16 free fermions in a polyomino of 15 squares

· · A · · ·
· · B C D E
· F G H I ·
· J K L · ·
M N O · · ·

A to O are unit squares. Spinless fermions fill the lowest 16 levels λₙ of the continuum −∇² in their union, which has hard walls. Bound each level and the total energy. Is Weyl's two-term formula a bound?

Bounds are rounded outwards (lower ones down, upper ones up). Gaps and percentages come from the printed numbers.

With area 15, the Li–Yau bound on the sum is 2π×16²/15 ≥ 107.2. Cutting the region into rectangles, and freeing each side that isn't entirely wall, lowers every level. A rectangle's levels are π² times the sum of (half-waves/length)² along x and y:

piece | size | hard on | levels/π²
A | 1×1 | left, right, top | 1 + (1/2)² = 5/4; too high: 1 + (3/2)² = 13/4
B | 1×1 | left | (1/2)² + 0 = 1/4; (1/2)² + 1 = 5/4; too high: (3/2)² + 0 = 9/4
CHL | 1×3 | bottom, top | 0 + (1/3)² = 1/9; 0 + (2/3)² = 4/9; 0 + 1 = 1; 1 + (1/3)² = 10/9; too high: 1 + (2/3)² = 13/9
DI | 1×2 | bottom, top | 0 + (1/2)² = 1/4; 0 + 1 = 1; 1 + (1/2)² = 5/4; too high: 1 + 1 = 2
E | 1×1 | right, bottom, top | (1/2)² + 1 = 5/4; too high: (3/2)² + 1 = 13/4
FGJK | 2×2 | left | (1/4)² + 0 = 1/16; (1/4)² + (1/2)² = 5/16; (3/4)² + 0 = 9/16; (3/4)² + (1/2)² = 13/16; (1/4)² + 1 = 17/16; too high: (3/4)² + 1 = 25/16
M | 1×1 | left, bottom, top | (1/2)² + 1 = 5/4; too high: (3/2)² + 1 = 13/4
NO | 2×1 | right, bottom | (1/4)² + (1/2)² = 5/16; (3/4)² + (1/2)² = 13/16; too high: (5/4)² + (1/2)² = 29/16

Hard partitions raise every level:

piece | size | levels/π²
AB | 1×2 | 1 + (1/2)² = 5/4; 1 + 1 = 2; too high: 1 + (3/2)² = 13/4
CDHI | 2×2 | (1/2)² + (1/2)² = 1/2; (1/2)² + 1 = 5/4; 1 + (1/2)² = 5/4; 1 + 1 = 2; too high: (1/2)² + (3/2)² = 5/2
E, L, M | 1×1 | 1 + 1 = 2; too high: 1 + 2² = 5
FGJKNO | 2×3 | (1/2)² + (1/3)² = 13/36; (1/2)² + (2/3)² = 25/36; 1 + (1/3)² = 10/9; (1/2)² + 1 = 5/4; 1 + (2/3)² = 13/9; 1 + 1 = 2; (1/2)² + (4/3)² = 73/36; too high: (3/2)² + (1/3)² = 85/36

Crouzeix–Raviart levels μₙ on triangles of diameter at most h give 1/λₙ ≤ 1/μₙ + (0.1893h)² (Liu). This proves λ₁₈ ≥ 20.3, which lets the Lehmann–Goerisch method turn 17 piecewise polynomial Ritz functions into lower bounds. Level by level, there are four lower bounds and two upper ones:

n | ≥ cut | ≥ enclosing 6×5 box | ≥ Liu | ≥ Lehmann | ≤ Ritz | ≤ partitioned
1 | 0.61 | 0.66 | 2.03 | 2.05424 | 2.05425 | 3.57
2 | 1.09 | 1.49 | 3.47 | 3.50194 | 3.50196 | 4.94
3 | 2.46 | 1.85 | 5.40 | 5.44967 | 5.44969 | 6.86
4 | 2.46 | 2.67 | 6.42 | 6.51259 | 6.51263 | 10.97
5 | 3.08 | 2.86 | 7.06 | 7.13666 | 7.13669 | 12.34
6 | 3.08 | 3.82 | 9.16 | 9.29913 | 9.29919 | 12.34
7 | 4.38 | 4.04 | 10.17 | 10.31558 | 10.31565 | 12.34
8 | 5.55 | 4.64 | 11.07 | 11.23168 | 11.23175 | 12.34
9 | 8.01 | 4.78 | 11.64 | 11.79903 | 11.79910 | 14.26
10 | 8.01 | 5.96 | 12.69 | 12.87132 | 12.87139 | 19.74
11 | 9.86 | 6.02 | 12.98 | 13.15141 | 13.15149 | 19.74
12 | 9.86 | 6.59 | 14.69 | 14.92875 | 14.92887 | 19.74
13 | 10.48 | 7.24 | 14.91 | 15.13197 | 15.13206 | 19.74
14 | 10.96 | 7.41 | 16.84 | 17.12985 | 17.13013 | 19.74
15 | 12.33 | 7.93 | 17.80 | 18.13447 | 18.13543 | 19.74
16 | 12.33 | 8.43 | 18.32 | 18.66553 | 18.66671 | 20.02

Below, bracketing sums the cut and partitioned columns, and the finer Liu row and the last row sum theirs. The other rows are separate runs. Rows with a polynomial degree use Lehmann–Goerisch and Ritz, on meshes that are plain or graded towards the re-entrant corners. Liu's totals are compared with the last upper bound.

method | size | total ≥ | total ≤ | gap/upper | time
bracketing | 8 and 6 pieces | 104 | 229 | 55% | –
Liu, h = 0.50 | 338 edges | 146.8 | – | 17% | 40 ms
Liu, h = 0.13 | 5672 edges | 174.6 | – | 1.5% | 0.7 s
degree 2 | 99 functions | no bound, as Ritz value 17 is 23.44 | 189.2 | – | 9 ms
degree 3 | 238 functions | 171.8 | 178.4 | 3.7% | 40 ms
degree 3, graded | 850 functions | 175.9 | 177.7 | 1.0% | 90 ms
degree 5, graded | 4176 functions | 177.3138 | 177.3170 | 0.0018% | 0.4 s

With perimeter 22, Weyl's (15λ − 22√λ)/(4π) = n − 1/2 gives 2.93, 4.30, 5.55, 6.74, 7.89, 9.01, 10.1, 11.2, 12.3, 13.3, 14.4, 15.4, 16.4, 17.4, 18.4, 19.5. It is over 0.6% too high for n = 1, 2, 3, 4, 5, 9, 10, 11, 12, 13, 14, 15 and 16 and over 0.6% too low for n = 6 and 7, so it bounds the levels from neither side. Its total is 185.